Counting pairs by their shells: a lower bound on the ground-state energy of Hf⁴⁴⁺

In Hf⁴⁴⁺, 28 electrons move around a fixed nucleus of charge Z = 72. In atomic units their nonrelativistic Hamiltonian is H = Σ h_i + Σ 1/r_ij, with h = −½∇² − Z/r and the second sum over the 378 pairs. We bound the ground-state energy E in the continuum, by reducing H to a function of how many electrons are in each hydrogenic shell. Working is shown rounded, but the final bounds have been verified in exact and interval arithmetic. Bounds on E are rounded outwards, and the windows between them come from the printed numbers. Some other working uses unrounded values, so its last digits may not match, and a number printed as zero may only be small.

The shells K, L, M, N, O, … of h have n = 1, 2, 3, 4, 5, …, levels −2592/n², and room for 2n² electrons. An electron in the continuum has h ≥ 0, so it does no better than one in a high shell. Without any repulsion the lowest occupation is K²L⁸M¹⁸, with the energy −2592(2 + 8/4 + 18/9) = −15552. From above, the hydrogenic state 1s² 2s² 2p⁶ 3s² 3p⁶ 3d¹⁰ ¹S adds a repulsion of 2734. Its orbitals do better with the separate charges 71.6 for 1s, 69.7 for 2s, 67.9 for 2p, 65.1 for 3s, 62.2 for 3p and 57.7 for 3d, made orthogonal in order of n, and give E ≤ −13011.

A constant repulsion for each type of pair
Name a pair's type A by its two shells, and let Π_A project on the antisymmetric pair states of that type. Let r_A be the largest eigenvalue of r₁₂ within A, and c_AB the norm of its block between A and B. If a state has parts a and b of those types, then with any positive weights y, 2|a||b| ≤ (y_B/y_A)|a|² + (y_A/y_B)|b|². So on any chosen set of types, the matrix of r₁₂ is at most Σ d_A Π_A, with d_A = r_A + Σ c_AB y_B/y_A summed over the other chosen types. Bazley's inequality says that 1/r₁₂ is at least the inverse of that matrix. So 1/r₁₂ ≥ Σ Π_A/d_A, and pairs of the other types keep no repulsion. Then E is at least the lowest energy of any occupation of the shells. Electrons beyond the shells of those types do best to fill the next shells in order, so we consider only occupations in which they do. Each type that we add raises the d of the others.

We quote r and c for Z = 1, rounded up, so that a pair's repulsion is Z/d. Roughly, r² is the sum of the two shells' mean square radii, and the root mean square radius of an s orbital is n√((5n² + 1)/2), or 1.73 for K, 6.48 for L, 14.4 for M and 25.5 for N. If only one occupation mattered, with p_A pairs of type A, the best y_A would be proportional to √p_A/d_A. For each try we optimize the weights against all occupations, to two digits and between 0.000001 and 1.

To choose which types to try at each step, we take the four lowest occupations, less any that lie above the lowest by more than 3% of the window between our two bounds. We rank the types that keep no repulsion in them by their total number of pairs divided by √(n⁴ + n′⁴), a rough measure of r for the shells n and n′. We try adding each of the top three, and the top two together, as far as there are that many. We stop when nothing is left to try, or when every try gains under 0.6% of the window (1.2% if it adds two types).

Start
Take the types within the shells up to L.
type | r | c to the types above | y
KK | 2.19 | – | 0.44
KL | 6.27 | 0.64 | 1
LL | 9.71 | 0.25, 0.88 | 0.9
The lowest occupation is K²L⁸M¹⁸, at −15552 + 72(1/4.16 + 16/7.34 + 28/10.81) = −15191. Next come K²L⁷M¹⁸N at −14772 and K²L⁶M¹⁸N² at −14345. In K²L⁸M¹⁸ the couplings cost most for KL, whose d is 6.27 + (0.64·0.44 + 0.88·0.9)/1 = 7.34.

Step 1
In K²L⁸M¹⁸, the pairs that keep no repulsion are 36 KM, 144 LM and 153 MM.

When both of a type's shells are full, each of its pair states is occupied exactly once, so the mean eigenvalue of r₁₂ can replace the largest. That follows from keeping the block of r₁₂ as a matrix and using the convexity of 1/x. The means are 5.55 for KL, 7.72 for LL, 11.62 for KM, 12.74 for LM and 16.51 for MM.

Some couplings are forbidden by the Pauli principle. In K²L⁸M¹⁸, a pair of type KL can't become LL. A pair's set of types may depend on the other electrons' shells, since those commute with everything that acts on the pair. So we can leave out any type for which they leave no room, and its coupling with it. An outer type then pays nothing for its coupling to a full inner shell, so the weights should fall steeply outwards, until an occupation with an inner hole comes down level with the lowest.
try | r | lowest occupations, within 3 | gain
add KM | 13.62 | K²L⁸M¹⁸ | 124
add LM | 16.81 | K²L⁸M¹⁸ | 492
add MM | 23.32 | K²L⁸M¹⁸ | 422
add LM and MM | 16.81 and 23.32 | K²L⁸M¹⁸ | 813
use the means | – | K²L⁸M¹⁸ | 60
drop the forbidden couplings | – | K²L⁸M¹⁸ | 64
Going by the gain for each type added, we add LM. Of the chosen types, it couples most to LL (c = 2.49) and KL (c = 0.42). The weights become 0.34 for KK, 0.81 for KL, 0.5 for LL and 1 for LM. The lowest occupation is K²L⁸M¹⁸, at −15552 + 72(1/4.55 + 16/7.60 + 28/16.29 + 144/18.45) = −14699. Next come K²L⁸M¹⁷N at −14604 and K²L⁸M¹⁶N² at −14509.

Step 2
In K²L⁸M¹⁸, the pairs that keep no repulsion are 36 KM and 153 MM.
try | r | lowest occupations, within 3 | gain
add KM | 13.62 | K²L⁸M¹⁸ | 106
add MM | 23.32 | K²L⁸M¹⁸ | 320
add KM and MM | 13.62 and 23.32 | K²L⁸M¹⁸ | 421
use the means | – | K²L⁸M¹⁷N | 130
drop the forbidden couplings | – | K²L⁸M¹⁸ | 188
Going by the gain for each type added, we add MM. Of the chosen types, it couples most to LM (c = 2.76) and LL (c = 1.26). The weights become 0.37 for KK, 0.9 for KL, 0.49 for LL, 1 for LM and 0.76 for MM. The lowest occupation is K²L⁸M¹⁸, at −15552 + 72(1/4.61 + 16/7.61 + 28/18.55 + 144/20.56 + 153/27.98) = −14379. Next come K²L⁸M¹⁷N at −14324 and K²L⁸M¹⁶N² at −14267.

Step 3
In K²L⁸M¹⁸, the pairs that keep no repulsion are 36 KM.
try | r | lowest occupations, within 3 | gain
add KM | 13.62 | K²L⁸M¹⁸ | 101
use the means | – | K²L⁸M¹⁷N | 86
drop the forbidden couplings | – | K²L⁸M¹⁸, K²L⁸M¹⁷N and K²L⁷M¹⁸N | 340
So we drop the forbidden couplings. The weights become 0.58 for KK, 1 for KL, 0.17 for LL, 0.065 for LM and 0.014 for MM. The lowest occupation is K²L⁸M¹⁸, at −15552 + 72(1/2.19 + 16/6.27 + 28/9.71 + 144/16.81 + 153/23.32) = −14039. Next come K²L⁸M¹⁷N at −14039 and K²L⁷M¹⁸N at −14038.

Step 4
In K²L⁸M¹⁸, the pairs that keep no repulsion are 36 KM.
try | r | lowest occupations, within 3 | gain
add KM | 13.62 | K²L⁷M¹⁸N and K²L⁸M¹⁷N | 164
add LN | 26.99 | K²L⁸M¹⁷N, K²L⁸M¹⁸ and K²L⁷M¹⁸N | 0
add MN | 33.43 | K²L⁸M¹⁸, K²L⁸M¹⁷N and K²L⁷M¹⁸N | 0
add KM and MN | 13.62 and 33.43 | K²L⁸M¹⁷N and K²L⁷M¹⁸N | 168
use the means | – | K²L⁸M¹⁷N and K²L⁷M¹⁷N² | 66
Going by the gain for each type added, we add KM. Of the chosen types, it couples most to KL (c = 1.82) and LM (c = 0.71). The weights become 1 for KK, 0.0069 for KL, 0.0000088 for LL, 0.0014 for KM, 0.0000041 for LM and 0.000001 for MM. The lowest occupation is K²L⁷M¹⁸N, at −15066 + 72(1/2.19 + 14/6.27 + 21/9.71 + 36/22.59 + 126/22.15 + 153/34.64) = −13874. Next come K²L⁸M¹⁷N at −13874 and K²L⁷M¹⁷N² at −13850.

Step 5
In K²L⁷M¹⁸N, the pairs that keep no repulsion are 2 KN, 7 LN and 18 MN.
try | r | lowest occupations, within 3 | gain
add KN | 24.07 | K²L⁸M¹⁷N and K²L⁷M¹⁸N | 0
add LN | 26.99 | K²L⁸M¹⁷N and K²L⁷M¹⁸N | 0
add MN | 33.43 | K²L⁸M¹⁷N and K²L⁷M¹⁸N | 4
add LN and MN | 26.99 and 33.43 | K²L⁷M¹⁸N and K²L⁸M¹⁷N | 4
use the means | – | K²L⁸M¹⁷N and K²L⁷M¹⁷N² | 53
So we use the means. The weights become 1 for KK, 0.0053 for KL, 0.0000063 for LL, 0.0012 for KM, 0.000003 for LM and 0.000001 for MM. The lowest occupation is K²L⁸M¹⁷N, at −15426 + 72(1/2.19 + 16/5.96 + 28/8.91 + 34/13.62 + 136/17.73 + 136/23.32) = −13822. Next come K²L⁷M¹⁷N² at −13822 and K²L⁸M¹⁶N² at −13793. In K²L⁸M¹⁷N the couplings cost most for LL, whose d is 7.72 + (2.49·0.000003)/0.0000063 = 8.91.

Step 6
In K²L⁸M¹⁷N, the pairs that keep no repulsion are 2 KN, 8 LN and 17 MN.
try | r | lowest occupations, within 3 | gain
add KN | 24.07 | K²L⁷M¹⁷N² and K²L⁸M¹⁷N | 0
add LN | 26.99 | K²L⁸M¹⁷N and K²L⁷M¹⁷N² | 0
add MN | 33.43 | K²L⁷M¹⁷N² and K²L⁸M¹⁷N | 5
add LN and MN | 26.99 and 33.43 | K²L⁸M¹⁷N and K²L⁷M¹⁷N² | 5
Going by the gain for each type added, we add MN. Of the chosen types, it couples most to MM (c = 5.37) and LM (c = 1.65). The weights become 1 for KK, 0.017 for KL, 0.000065 for LL, 0.0039 for KM, 0.00003 for LM, 0.0000093 for MM and 0.000001 for MN. The lowest occupation is K²L⁷M¹⁷N², at −14940 + 72(1/2.20 + 14/6.69 + 21/10.87 + 34/21.56 + 119/23.12 + 136/32.80 + 34/132.87) = −13816. Next come K²L⁸M¹⁷N at −13816 and K²L⁸M¹⁶N² at −13773.

Step 7
In K²L⁷M¹⁷N², the pairs that keep no repulsion are 4 KN, 14 LN and 1 NN.
try | r | lowest occupations, within 3 | gain
add KN | 24.07 | K²L⁷M¹⁷N² and K²L⁸M¹⁷N | 0
add LN | 26.99 | K²L⁸M¹⁷N and K²L⁷M¹⁷N² | 0
add NN | 42.95 | K²L⁷M¹⁷N² and K²L⁸M¹⁷N | −1
add KN and LN | 24.07 and 26.99 | K²L⁸M¹⁷N and K²L⁷M¹⁷N² | 0
A negative gain comes only from our limits on the weights, since a new type with y → 0 would cost nothing. The gain is small, so we stop.

The proof
These are the types that we have chosen.
type | r | c to the types above | y
KK | 2.19 | – | 1
KL | 6.27 | 0.64 | 0.017
LL | 9.71 | 0.25, 0.88 | 0.000065
KM | 13.62 | 0.27, 1.82, 0.41 | 0.0039
LM | 16.81 | 0.16, 0.42, 2.49, 0.71 | 0.00003
MM | 23.32 | 0.05, 0.16, 1.26, 0.40, 2.76 | 0.0000093
MN | 33.43 | 0.05, 0.12, 0.78, 0.21, 1.65, 5.37 | 0.000001
There are finitely many occupations to compare, and K²L⁷M¹⁷N² is the lowest of them all. So −13817 ≤ E ≤ −13011, a window of 806.

Where the repulsion went
The hydrogenic state's repulsion is 2734. Replacing ⟨1/r₁₂⟩ by 1/⟨r₁₂⟩ in each of its pair states leaves 2228. Using one distance for each type leaves 2206. Paying for the couplings leaves 2180. The occupation K²L⁷M¹⁷N² then lies another 444 below K²L⁸M¹⁸.

A second case, with the same method and notation
In Hf⁴³⁺, 29 electrons move around a fixed nucleus of charge Z = 72. In atomic units their nonrelativistic Hamiltonian is H = Σ h_i + Σ 1/r_ij, with h = −½∇² − Z/r and the second sum over the 406 pairs. We bound the ground-state energy E in the continuum, by reducing H to a function of how many electrons are in each hydrogenic shell.

The shells K, L, M, N, O, … of h have n = 1, 2, 3, 4, 5, …, levels −2592/n², and room for 2n² electrons. Without any repulsion the lowest occupation is K²L⁸M¹⁸N, with the energy −2592(2 + 8/4 + 18/9 + 1/16) = −15714. From above, the hydrogenic state 1s² 2s² 2p⁶ 3s² 3p⁶ 3d¹⁰ 4s ²S adds a repulsion of 2831. Its orbitals do better with the separate charges 71.6 for 1s, 69.7 for 2s, 67.9 for 2p, 65.6 for 3s, 62.2 for 3p, 57.7 for 3d and 60.7 for 4s, made orthogonal in order of n, and give E ≤ −13086.

We quote r and c for Z = 1, rounded up, so that a pair's repulsion is Z/d. Roughly, r² is the sum of the two shells' mean square radii, and the root mean square radius of an s orbital is n√((5n² + 1)/2), or 1.73 for K, 6.48 for L, 14.4 for M, 25.5 for N and 39.7 for O.

Start
Take the types that occur in K²L⁸M¹⁸N.
type | r | c to the types above | y
KK | 2.19 | – | 0.36
KL | 6.27 | 0.64 | 0.75
LL | 9.71 | 0.25, 0.88 | 0.49
KM | 13.62 | 0.27, 1.82, 0.41 | 0.57
LM | 16.81 | 0.16, 0.42, 2.49, 0.71 | 1
MM | 23.32 | 0.05, 0.16, 1.26, 0.40, 2.76 | 0.76
KN | 24.07 | 0.17, 0.77, 0.20, 3.78, 0.36, 0.16 | 0.000001
LN | 26.99 | 0.10, 0.24, 1.05, 0.44, 3.80, 1.84, 0.73 | 0.000001
MN | 33.43 | 0.05, 0.12, 0.78, 0.21, 1.65, 5.37, 0.30, 2.25 | 0.032
The lowest occupation is K²L⁸M¹⁸N, at −15714 + 72(1/4.85 + 16/9.26 + 28/18.80 + 36/18.33 + 144/20.96 + 153/28.47 + 2/3382524.80 + 8/6251727.72 + 18/231.59) = −14439. Next come K²L⁸M¹⁷N² at −14386 and K²L⁸M¹⁸O at −14386. In K²L⁸M¹⁸N the couplings cost most for LM, whose d is 16.81 + (0.16·0.36 + 0.42·0.75 + 2.49·0.49 + 0.71·0.57 + 2.76·0.76 + 0.36·0.000001 + 3.80·0.000001 + 1.65·0.032)/1 = 20.96.

Step 1
When both of a type's shells are full, each of its pair states is occupied exactly once, so the mean eigenvalue of r₁₂ can replace the largest. The means are 5.55 for KL, 7.72 for LL, 11.62 for KM, 12.74 for LM and 16.51 for MM.

Some couplings are forbidden by the Pauli principle. In K²L⁸M¹⁸N, a pair of type MN can't become MM.
try | r | lowest occupations, within 3 | gain
use the means | – | K²L⁸M¹⁷N² | 86
drop the forbidden couplings | – | K²L⁸M¹⁷N² and K²L⁷M¹⁸N² | 429
So we drop the forbidden couplings. The weights become 1 for KK, 0.016 for KL, 0.000048 for LL, 0.0031 for KM, 0.000022 for LM, 0.0000052 for MM, 0.00012 for KN, 0.0000016 for LN and 0.000001 for MN. The lowest occupation is K²L⁸M¹⁷N², at −15588 + 72(1/2.19 + 16/6.63 + 28/10.90 + 34/13.77 + 136/17.81 + 136/24.35 + 4/121.72 + 16/80.65 + 34/61.35) = −14010. Next come K²L⁷M¹⁸N² at −14010 and K²L⁸M¹⁸O at −13988. In K²L⁸M¹⁷N² the couplings cost most for MN, whose d is 33.43 + (5.37·0.0000052)/0.000001 = 61.35.

Step 2
In K²L⁸M¹⁷N², the pairs that keep no repulsion are 1 NN.
try | r | lowest occupations, within 3 | gain
add NN | 42.95 | K²L⁷M¹⁸N² and K²L⁸M¹⁷N² | 0
add LO | 40.34 | K²L⁸M¹⁷N² and K²L⁷M¹⁸N² | 0
add MO | 46.49 | K²L⁸M¹⁷N² and K²L⁷M¹⁸N² | −1
add LO and MO | 40.34 and 46.49 | K²L⁷M¹⁸N² and K²L⁸M¹⁷N² | −1
use the means | – | K²L⁸M¹⁷N² and K²L⁷M¹⁷N³ | 54
A negative gain comes only from our limits on the weights, since a new type with y → 0 would cost nothing. So we use the means. The weights become 1 for KK, 0.012 for KL, 0.000033 for LL, 0.0027 for KM, 0.000015 for LM, 0.0000046 for MM, 0.000078 for KN, 0.0000011 for LN and 0.000001 for MN. The lowest occupation is K²L⁸M¹⁷N², at −15588 + 72(1/2.19 + 16/5.97 + 28/8.91 + 34/13.73 + 136/18.05 + 136/24.49 + 4/154.92 + 16/80.85 + 34/58.13) = −13957. Next come K²L⁷M¹⁷N³ at −13957 and K²L⁸M¹⁷NO at −13928. In K²L⁸M¹⁷N² the couplings cost most for LM, whose d is 16.81 + (2.76·0.0000046 + 3.80·0.0000011 + 1.65·0.000001)/0.000015 = 18.05.

Step 3
In K²L⁸M¹⁷N², the pairs that keep no repulsion are 1 NN.
try | r | lowest occupations, within 3 | gain
add NN | 42.95 | K²L⁸M¹⁷N² and K²L⁷M¹⁷N³ | 0
Nothing here helps, so we stop.

The proof
These are the types that we have chosen.
type | r | c to the types above | y
KK | 2.19 | – | 1
KL | 6.27 | 0.64 | 0.012
LL | 9.71 | 0.25, 0.88 | 0.000033
KM | 13.62 | 0.27, 1.82, 0.41 | 0.0027
LM | 16.81 | 0.16, 0.42, 2.49, 0.71 | 0.000015
MM | 23.32 | 0.05, 0.16, 1.26, 0.40, 2.76 | 0.0000046
KN | 24.07 | 0.17, 0.77, 0.20, 3.78, 0.36, 0.16 | 0.000078
LN | 26.99 | 0.10, 0.24, 1.05, 0.44, 3.80, 1.84, 0.73 | 0.0000011
MN | 33.43 | 0.05, 0.12, 0.78, 0.21, 1.65, 5.37, 0.30, 2.25 | 0.000001
There are finitely many occupations to compare, and K²L⁸M¹⁷N² is the lowest of them all. So −13957 ≤ E ≤ −13086, a window of 871.

Where the repulsion went
The hydrogenic state's repulsion is 2831. Replacing ⟨1/r₁₂⟩ by 1/⟨r₁₂⟩ in each of its pair states leaves 2306. Using one distance for each type leaves 2272. Paying for the couplings leaves 2200. The occupation K²L⁸M¹⁷N² then lies another 443 below K²L⁸M¹⁸N.

A third case, with the same method and notation
In Hf⁴⁰⁺, 32 electrons move around a fixed nucleus of charge Z = 72. In atomic units their nonrelativistic Hamiltonian is H = Σ h_i + Σ 1/r_ij, with h = −½∇² − Z/r and the second sum over the 496 pairs. We bound the ground-state energy E in the continuum, by reducing H to a function of how many electrons are in each hydrogenic shell.

The shells K, L, M, N, O, … of h have n = 1, 2, 3, 4, 5, …, levels −2592/n², and room for 2n² electrons. Without any repulsion the lowest occupation is K²L⁸M¹⁸N⁴, with the energy −2592(2 + 8/4 + 18/9 + 4/16) = −16200. From above, the hydrogenic state 1s² 2s² 2p⁶ 3s² 3p⁶ 3d¹⁰ 4s² 4p² ³P adds a repulsion of 3146. Its orbitals do better with the separate charges 71.6 for 1s, 69.7 for 2s, 67.9 for 2p, 66.1 for 3s, 62.5 for 3p, 57.5 for 3d, 60.5 for 4s and 57.1 for 4p, made orthogonal in order of n, and give E ≤ −13295.

Start
Take the types within the shells up to M.
type | r | c to the types above | y
KK | 2.19 | – | 0.36
KL | 6.27 | 0.64 | 0.75
LL | 9.71 | 0.25, 0.88 | 0.49
KM | 13.62 | 0.27, 1.82, 0.41 | 0.57
LM | 16.81 | 0.16, 0.42, 2.49, 0.71 | 0.99
MM | 23.32 | 0.05, 0.16, 1.26, 0.40, 2.76 | 0.76
The lowest occupation is K²L⁸M¹⁸N⁴, at −16200 + 72(1/4.84 + 16/9.25 + 28/18.70 + 36/18.30 + 144/20.95 + 153/28.21) = −14926. Next come K²L⁸M¹⁷N⁵ at −14878 and K²L⁸M¹⁶N⁶ at −14829. In K²L⁸M¹⁸N⁴ the couplings cost most for LM, whose d is 16.81 + (0.16·0.36 + 0.42·0.75 + 2.49·0.49 + 0.71·0.57 + 2.76·0.76)/0.99 = 20.95.

Step 1
In K²L⁸M¹⁸N⁴, the pairs that keep no repulsion are 8 KN, 32 LN, 72 MN and 6 NN.

When both of a type's shells are full, each of its pair states is occupied exactly once, so the mean eigenvalue of r₁₂ can replace the largest. The means are 5.55 for KL, 7.72 for LL, 11.62 for KM, 12.74 for LM and 16.51 for MM.

Some couplings are forbidden by the Pauli principle. In K²L⁸M¹⁸N⁴, a pair of type LM can't become MM.
try | r | lowest occupations, within 3 | gain
add KN | 24.07 | K²L⁸M¹⁸N⁴ | 2
add LN | 26.99 | K²L⁸M¹⁸N⁴ | 12
add MN | 33.43 | K²L⁸M¹⁸N⁴ | 52
add LN and MN | 26.99 and 33.43 | K²L⁸M¹⁸N⁴ | 62
use the means | – | K²L⁸M¹⁷N⁵ | 74
drop the forbidden couplings | – | K²L⁷M¹⁸N⁵ and K²L⁸M¹⁷N⁵ | 403
So we drop the forbidden couplings. The weights become 1 for KK, 0.0069 for KL, 0.0000088 for LL, 0.0014 for KM, 0.0000041 for LM and 0.000001 for MM. The lowest occupation is K²L⁷M¹⁸N⁵, at −15714 + 72(1/2.19 + 14/6.27 + 21/9.71 + 36/22.59 + 126/22.15 + 153/34.64) = −14522. Next come K²L⁸M¹⁷N⁵ at −14522 and K²L⁷M¹⁷N⁶ at −14498. In K²L⁷M¹⁸N⁵ the couplings cost most for MM, whose d is 23.32 + (2.76·0.0000041)/0.000001 = 34.64.

Step 2
In K²L⁷M¹⁸N⁵, the pairs that keep no repulsion are 10 KN, 35 LN, 90 MN and 10 NN.
try | r | lowest occupations, within 3 | gain
add KN | 24.07 | K²L⁸M¹⁷N⁵ and K²L⁷M¹⁸N⁵ | 8
add LN | 26.99 | K²L⁸M¹⁷N⁵ and K²L⁷M¹⁸N⁵ | 38
add MN | 33.43 | K²L⁸M¹⁷N⁵ and K²L⁷M¹⁸N⁵ | 92
add LN and MN | 26.99 and 33.43 | K²L⁸M¹⁷N⁵ and K²L⁷M¹⁸N⁵ | 128
use the means | – | K²L⁸M¹⁷N⁵ and K²L⁷M¹⁷N⁶ | 53
Going by the gain for each type added, we add MN. Of the chosen types, it couples most to MM (c = 5.37) and LM (c = 1.65). The weights become 1 for KK, 0.011 for KL, 0.000023 for LL, 0.0022 for KM, 0.00001 for LM, 0.0000023 for MM and 0.000001 for MN. The lowest occupation is K²L⁸M¹⁷N⁵, at −16074 + 72(1/2.19 + 16/6.63 + 28/10.83 + 34/13.62 + 136/17.61 + 136/25.65 + 85/45.78) = −14430. Next come K²L⁷M¹⁸N⁵ at −14429 and K²L⁷M¹⁷N⁶ at −14411.

Step 3
In K²L⁸M¹⁷N⁵, the pairs that keep no repulsion are 10 KN, 40 LN and 10 NN.
try | r | lowest occupations, within 3 | gain
add KN | 24.07 | K²L⁸M¹⁷N⁵ and K²L⁷M¹⁸N⁵ | 8
add LN | 26.99 | K²L⁸M¹⁷N⁵ and K²L⁷M¹⁸N⁵ | 35
add NN | 42.95 | K²L⁸M¹⁷N⁵ and K²L⁷M¹⁸N⁵ | 5
add KN and LN | 24.07 and 26.99 | K²L⁸M¹⁷N⁵ and K²L⁷M¹⁸N⁵ | 43
use the means | – | K²L⁷M¹⁷N⁶ and K²L⁸M¹⁷N⁵ | 52
So we use the means. The weights become 1 for KK, 0.0086 for KL, 0.000016 for LL, 0.002 for KM, 0.000007 for LM, 0.0000021 for MM and 0.000001 for MN. The lowest occupation is K²L⁷M¹⁷N⁶, at −15588 + 72(1/2.20 + 14/6.70 + 21/10.85 + 34/21.45 + 119/23.57 + 136/35.08 + 102/56.26) = −14378. Next come K²L⁸M¹⁷N⁵ at −14378 and K²L⁸M¹⁷N⁴O at −14347. In K²L⁷M¹⁷N⁶ the couplings cost most for LM, whose d is 16.81 + (2.49·0.000016 + 2.76·0.0000021 + 1.65·0.000001)/0.000007 = 23.57.

Step 4
In K²L⁷M¹⁷N⁶, the pairs that keep no repulsion are 12 KN, 42 LN and 15 NN.
try | r | lowest occupations, within 3 | gain
add KN | 24.07 | K²L⁸M¹⁷N⁵ and K²L⁷M¹⁷N⁶ | 7
add LN | 26.99 | K²L⁷M¹⁷N⁶ and K²L⁸M¹⁷N⁵ | 32
add NN | 42.95 | K²L⁸M¹⁷N⁵ and K²L⁷M¹⁷N⁶ | 4
add KN and LN | 24.07 and 26.99 | K²L⁸M¹⁷N⁵ and K²L⁷M¹⁷N⁶ | 39
Going by the gain for each type added, we add LN. Of the chosen types, it couples most to LM (c = 3.80) and MN (c = 2.25). The weights become 1 for KK, 0.0084 for KL, 0.000014 for LL, 0.0019 for KM, 0.0000065 for LM, 0.0000021 for MM, 0.0000014 for LN and 0.000001 for MN. The lowest occupation is K²L⁷M¹⁷N⁶, at −15588 + 72(1/2.20 + 14/6.68 + 21/11.03 + 34/21.67 + 119/24.14 + 136/35.65 + 42/56.74 + 102/58.58) = −14346. Next come K²L⁸M¹⁷N⁵ at −14346 and K²L⁸M¹⁷N⁴O at −14327.

Step 5
In K²L⁷M¹⁷N⁶, the pairs that keep no repulsion are 12 KN and 15 NN.
try | r | lowest occupations, within 3 | gain
add KN | 24.07 | K²L⁸M¹⁷N⁵ and K²L⁷M¹⁷N⁶ | 7
add NN | 42.95 | K²L⁷M¹⁷N⁶ and K²L⁸M¹⁷N⁵ | 3
add MO | 46.49 | K²L⁸M¹⁷N⁵ and K²L⁷M¹⁷N⁶ | −1
add KN and NN | 24.07 and 42.95 | K²L⁷M¹⁷N⁶ and K²L⁸M¹⁷N⁵ | 11
A negative gain comes only from our limits on the weights, since a new type with y → 0 would cost nothing. Going by the gain for each type added, we add KN. Of the chosen types, it couples most to KM (c = 3.78) and KL (c = 0.77). The weights become 1 for KK, 0.0083 for KL, 0.000015 for LL, 0.0019 for KM, 0.0000065 for LM, 0.0000022 for MM, 0.00035 for KN, 0.0000014 for LN and 0.000001 for MN. The lowest occupation is K²L⁸M¹⁷N⁵, at −16074 + 72(1/2.19 + 16/6.00 + 28/8.95 + 34/14.32 + 136/18.82 + 136/25.76 + 10/44.59 + 40/46.24 + 85/45.24) = −14339. Next come K²L⁷M¹⁷N⁶ at −14339 and K²L⁸M¹⁷N⁴O at −14323.

Step 6
In K²L⁸M¹⁷N⁵, the pairs that keep no repulsion are 10 NN.
try | r | lowest occupations, within 3 | gain
add NN | 42.95 | K²L⁷M¹⁷N⁶ and K²L⁸M¹⁷N⁵ | 3
add LO | 40.34 | K²L⁷M¹⁷N⁶ and K²L⁸M¹⁷N⁵ | −1
add MO | 46.49 | K²L⁸M¹⁷N⁵ and K²L⁷M¹⁷N⁶ | −1
add NN and MO | 42.95 and 46.49 | K²L⁷M¹⁷N⁶ and K²L⁸M¹⁷N⁵ | 3
The gain is small, so we stop.

The proof
These are the types that we have chosen.
type | r | c to the types above | y
KK | 2.19 | – | 1
KL | 6.27 | 0.64 | 0.0083
LL | 9.71 | 0.25, 0.88 | 0.000015
KM | 13.62 | 0.27, 1.82, 0.41 | 0.0019
LM | 16.81 | 0.16, 0.42, 2.49, 0.71 | 0.0000065
MM | 23.32 | 0.05, 0.16, 1.26, 0.40, 2.76 | 0.0000022
KN | 24.07 | 0.17, 0.77, 0.20, 3.78, 0.36, 0.16 | 0.00035
LN | 26.99 | 0.10, 0.24, 1.05, 0.44, 3.80, 1.84, 0.73 | 0.0000014
MN | 33.43 | 0.05, 0.12, 0.78, 0.21, 1.65, 5.37, 0.30, 2.25 | 0.000001
There are finitely many occupations to compare, and K²L⁸M¹⁷N⁵ is the lowest of them all. So −14339 ≤ E ≤ −13295, a window of 1044.

Where the repulsion went
The hydrogenic state's repulsion is 3146. Replacing ⟨1/r₁₂⟩ by 1/⟨r₁₂⟩ in each of its pair states leaves 2559. Using one distance for each type leaves 2480. Paying for the couplings, and leaving types out, leaves 2304. The occupation K²L⁸M¹⁷N⁵ then lies another 442 below K²L⁸M¹⁸N⁴.